XY network of six spins with a mode that stretches two bonds

With Pauli matrices X, Y, Z, and no cut-off on the quanta, whose energy is the unit,
H = h + a†a + gV(a + a†), g = 0.3,
h = 0.25(Z₁ + Z₂ + Z₃ + Z₄ + Z₅ + Z₆) − 0.5(X₁X₂ + Y₁Y₂ + X₂X₃ + Y₂Y₃ + X₂X₄ + Y₂Y₄ + X₂X₆ + Y₂Y₆ + X₃X₄ + Y₃Y₄ + X₃X₅ + Y₃Y₅ + X₄X₅ + Y₄Y₅ + X₄X₆ + Y₄Y₆ + X₅X₆ + Y₅Y₆),
V = X₂X₃ + Y₂Y₃ + X₄X₆ + Y₄Y₆.
Enclose the lowest energy E.

Bounds are rounded outwards (lower ones down, upper ones up). Gaps come from the printed numbers.

h has the lowest level −5.576. With |A|² = A†A, dropping |a + gV|² leaves h − 0.09V² ≥ −6.360, where
V² = 4 − 2(Z₂Z₃ + Z₄Z₆) + 2(X₂X₃X₄X₆ + X₂X₃Y₄Y₆ + Y₂Y₃X₄X₆ + Y₂Y₃Y₄Y₆).
The bound ignores the commutators
C = [h, V] = −i(X₁Z₂Y₃ − Y₁Z₂X₃ − X₂Z₃Y₄ + Y₂Z₃X₄ − Z₂X₃Y₄ + Z₂Y₃X₄ − X₂Z₃Y₅ + Y₂Z₃X₅ − Z₂X₃Y₆ + Z₂Y₃X₆ + X₂Y₄Z₆ + X₂Z₄Y₆ − Y₂X₄Z₆ − Y₂Z₄X₆ + X₃Z₄Y₆ − Y₃Z₄X₆ − X₄Y₅Z₆ + Y₄X₅Z₆ + Z₄X₅Y₆ − Z₄Y₅X₆),
D = [V, C] = 2(X₁X₂ + Y₁Y₂ + X₃X₅ + Y₃Y₅ + X₄X₅ + Y₄Y₅ + X₅X₆ + Y₅Y₆) + 4(X₂X₄ + Y₂Y₄ + X₂X₆ + Y₂Y₆ + X₃X₄ + Y₃Y₄) − 4(X₂Z₃Z₄X₆ + Y₂Z₃Z₄Y₆ + Z₂X₃X₄Z₆ + Z₂X₃Z₄X₆ + Z₂Y₃Y₄Z₆ + Z₂Y₃Z₄Y₆),
C†C = 20 − 2(Z₁Z₃ − X₁X₄ − Y₁Y₄ − X₁X₆ − Y₁Y₆ + Z₂Z₅ + Z₂Z₆ + Z₃Z₄ − X₃X₅ − Y₃Y₅ − X₄X₅ − Y₄Y₅ + Z₄Z₅ + Z₅Z₆) + 4(X₂X₃ + Y₂Y₃ + X₂X₅ + Y₂Y₅) − 8(Z₂Z₄ + Z₃Z₆) + 6(X₄X₆ + Y₄Y₆) + 2(X₁X₂X₃X₄ + X₁Y₂X₃Y₄ + Y₁X₂Y₃X₄ + Y₁Y₂Y₃Y₄ + X₁X₂X₃X₅ + X₁Y₂X₃Y₅ + Y₁X₂Y₃X₅ + Y₁Y₂Y₃Y₅ − X₁Z₂Z₄X₆ − Y₁Z₂Z₄Y₆ + X₂X₃X₄X₅ + X₂Y₃Y₄X₅ + Y₂X₃X₄Y₅ + Y₂Y₃Y₄Y₅ − Z₂X₃Z₄X₅ − Z₂Y₃Z₄Y₅ + X₂Y₃Y₄X₆ + X₂Z₃X₄Z₆ + X₂Z₃Z₄X₆ + Y₂X₃X₄Y₆ + Y₂Z₃Y₄Z₆ + Y₂Z₃Z₄Y₆ + X₂X₃X₅X₆ + X₂Y₃X₅Y₆ − X₂Z₃X₅Z₆ + Y₂X₃Y₅X₆ + Y₂Y₃Y₅Y₆ − Y₂Z₃Y₅Z₆ − Z₂X₃X₅Z₆ − Z₂Y₃Y₅Z₆ + X₂X₄Y₅Y₆ + X₂Y₄Y₅X₆ + Y₂X₄X₅Y₆ + Y₂Y₄X₅X₆ + X₃X₄X₅X₆ + X₃Y₄Y₅X₆ + Y₃X₄X₅Y₆ + Y₃Y₄Y₅Y₆ − Z₃X₄X₅Z₆ − Z₃Y₄Y₅Z₆ − Z₃Z₄X₅X₆ − Z₃Z₄Y₅Y₆) + 10(X₂X₃X₄X₆ + Y₂Y₃Y₄Y₆) − 4(X₂X₃Z₄Z₆ + Y₂Y₃Z₄Z₆ + Z₂Z₃X₄X₆ + Z₂Z₃Y₄Y₆ − X₂X₄X₅X₆ − Y₂Y₄Y₅Y₆) + 8(X₂Y₃X₄Y₆ + Y₂X₃Y₄X₆ + Z₂Z₃Z₄Z₆) − 2(X₁Z₂Y₃X₄Y₅Z₆ − X₁Z₂Y₃Y₄X₅Z₆ − X₁Z₂Y₃Z₄X₅Y₆ + X₁Z₂Y₃Z₄Y₅X₆ − Y₁Z₂X₃X₄Y₅Z₆ + Y₁Z₂X₃Y₄X₅Z₆ + Y₁Z₂X₃Z₄X₅Y₆ − Y₁Z₂X₃Z₄Y₅X₆).

Eigenstates have ⟨[H, Va]⟩ = ⟨(C − V)a − gV²⟩ = 0. Adding cg times this and its adjoint turns the square into |a + g(1 − c)V − gcC|², and leaves h − g²[(1 + c²)V² − c(1 − c)D + c²C†C]. Its lowest level, a lower bound on E for any c, is at least −6.297 at c = 0.03, −6.267 at 0.05, −6.229 at 0.1, −6.247 at 0.15 and −6.320 at 0.2 (near the best of eleven values tried, 20 ms in all). For c = 0.1 the operator is
h − 0.0909V² + 0.0081D − 0.0009C†C.

The adiabatic bound works with the coordinate q = (a + a†)/2 instead. The zero-point energy of an oscillator of frequency κ gives a†a ≥ (1 − κ²)q² − (1 − κ)/2, and what is left can be minimized at each q. The lowest level of h + 0.6qV is concave in q, so it lies above its chords, and its slope is at most 2.4 in size. At q = −1.4, −1.2, …, 1.4 it is at least −7.836, −7.48, −7.135, −6.799, −6.476, −6.163, −5.863, −5.576, −5.302, −5.043, −4.8, −4.576, −4.372, −4.197, −4.061. With κ = 0.3 the worst piece is −5.455 + 1.68q + 0.91q² − 0.35, at q ≈ −0.923, so E ≥ −6.581. A finer and wider grid gives −6.579 at κ = 0.3, and a coherent state at q = −0.85 gives E ≤ −6.159.

Ritz gives −5.973 with 1 quantum, −6.118 with 2, −6.1850 with 4 and −6.1897041 with 8. From below, E ≥ x if every 64×64 pivot Fₙ = h + n − x − (n + 1)g²VFₙ₊₁⁻¹V is positive, where a completed square shows Fₙ ≥ n/2 for large n. With that and Ritz at 19 quanta, E is in [−6.1897071, −6.1897070] (0.1 s). Relative to the shift from h's level (≈ 0.614) the gaps are 28% (square), 6.4% (commutator) and 63% (adiabatic).

uncertified means | h | V² | D | C†C
lowest level at c = 0 | −5.50 | 9.55 | 26.98 | 83.34
at c = 0.1 | −5.49 | 9.67 | 25.91 | 83.09
Ritz state, with ⟨a†a⟩ ≈ 0.68 | −5.45 | 9.68 | 25.43 | 83.59

As g varies, with the lower bounds on the left:
g | square | commutator (c) | adiabatic (κ) | E | coherent state
0.075 | −5.621 | −5.612 (0.1) | −5.763 (0.82) | [−5.609, −5.608] | −5.606
0.15 | −5.758 | −5.723 (0.1) | −5.980 (0.65) | [−5.713, −5.712] | −5.703
0.225 | −5.998 | −5.922 (0.1) | −6.243 (0.45) | [−5.899, −5.898] | −5.879
0.3 | −6.360 | −6.229 (0.1) | −6.579 (0.3) | [−6.190, −6.189] | −6.159
0.45 | −7.548 | −7.315 (0.1) | −7.670 (0.1) | [−7.243, −7.242] | −7.196
0.6 | −9.526 | −9.284 (0.05) | −9.647 (0.05) | [−9.190, −9.189] | −9.158